Lattice gas on a chain with the infinite-range repulsion 64(1/2)ʳ, altered at short range

Each site of an infinite chain holds at most one classical particle, and every pair at distance r costs V(r) = 64(1/2)ʳ, except that V(4) = 2. Bound the least energy per site, E₀, over all configurations of density θ = 1/4, 2/7, 5/11 or 3/5.

Bounds, including those on the terms of a sum, are rounded outwards (lower ones down, upper ones up). Gaps come from the printed bounds.

Number the particles along the chain. The distance from one to its k-th successor is an integer with mean k/θ. If a potential U is convex, Jensen's inequality says that it costs least when that distance takes only the two nearest integers. Summing over k gives Hubbard's lower bound.

Here V = 32, 16, 8, 2, 2, 1, … is not convex, as its second difference is −1 at r = 5. The greatest convex U below V differs from it in U(5) = 3/2.

Another bound treats distances below R exactly, by a linear program over the frequencies of R-site windows. The positive tail can be dropped, or kept as a convex potential by extending it linearly inwards. For R = 5 the extension is 6, 5, 4 and 3 at r = 1, 2, 3 and 4, which leaves 26, 11, 4 and −1 for the windows. Hubbard's bound on the convex part is then added to theirs.

At θ = 1/4, k = 1 costs at least U(4) = 2 per particle. Each further step in k adds 4 to the distances, and all those terms add at least 0.26666. The sum, times θ, gives E₀ ≥ 0.56666. Particles at ⌊k/θ⌋ repeat 1000 and have just these distances, at all of which U = V, so they are a ground state, and the same series, rounded up, gives E₀ ≤ 0.56667.

At θ = 2/7, k = 1 to 2 cost at least (U(3) + U(4))/2 = 5 and U(7) = 0.5 per particle. Each further 2 in k adds 7 to the distances, and all those terms add at least 0.0511. The sum, times θ, gives E₀ ≥ 1.5860. Particles at ⌊k/θ⌋ repeat 1001000 and have just these distances, at all of which U = V, so they are a ground state, and the same series, rounded up, gives E₀ ≤ 1.5861.

At θ = 5/11, k = 1 to 5 cost at least (4U(2) + U(3))/5 = 14.4, (3U(4) + 2U(5))/5 = 1.8, (2U(6) + 3U(7))/5 = 0.7, (U(8) + 4U(9))/5 = 0.15 and U(11) = 0.03125 per particle. Each further 5 in k adds 11 to the distances, and all those terms add at least 0.00902. The sum, times θ, gives E₀ ≥ 7.7683. The most even pattern, 10101010100 repeated, has E ≤ 7.8593. Domains that repeat 101010101010100100 on 9/11 and 10 on 2/11 of the chain do better, with E ≤ 7.8486. So Hubbard's bound leaves a gap of 1.0% of that energy. The table gives the lower bounds from windows, with their gaps.

R | tail dropped | tail kept
5 | 7.0909 (9.7%) | 7.7683 (1.0%)
6 | 7.2727 (7.3%) | 7.7683 (1.0%)
8 | 7.7272 (1.5%) | 7.8251 (0.30%)
10 | 7.8181 (0.39%) | 7.8450 (0.046%)

So 7.8450 ≤ E₀ ≤ 7.8486.

At θ = 3/5, k = 1 to 3 cost at least (U(1) + 2U(2))/3 ≥ 21.333, (2U(3) + U(4))/3 = 6 and U(5) = 1.5 per particle. Each further 3 in k adds 5 to the distances, and all those terms add at least 0.967. The sum, times θ, gives E₀ ≥ 17.880. The most even pattern, 11010 repeated, has E ≤ 18.181. Repeating 110110110101010 does better, with E ≤ 18.077. So Hubbard's bound leaves a gap of 1.1%.

R | tail dropped | tail kept
5 | 16.400 (9.3%) | 17.980 (0.54%)
6 | 17.200 (4.9%) | 17.980 (0.54%)
8 | 17.900 (0.98%) | 18.055 (0.12%)
10 | 18.025 (0.29%) | 18.076 (0.0055%)

So 18.076 ≤ E₀ ≤ 18.077, which meet to within rounding.

The linear programs took 0.3 s.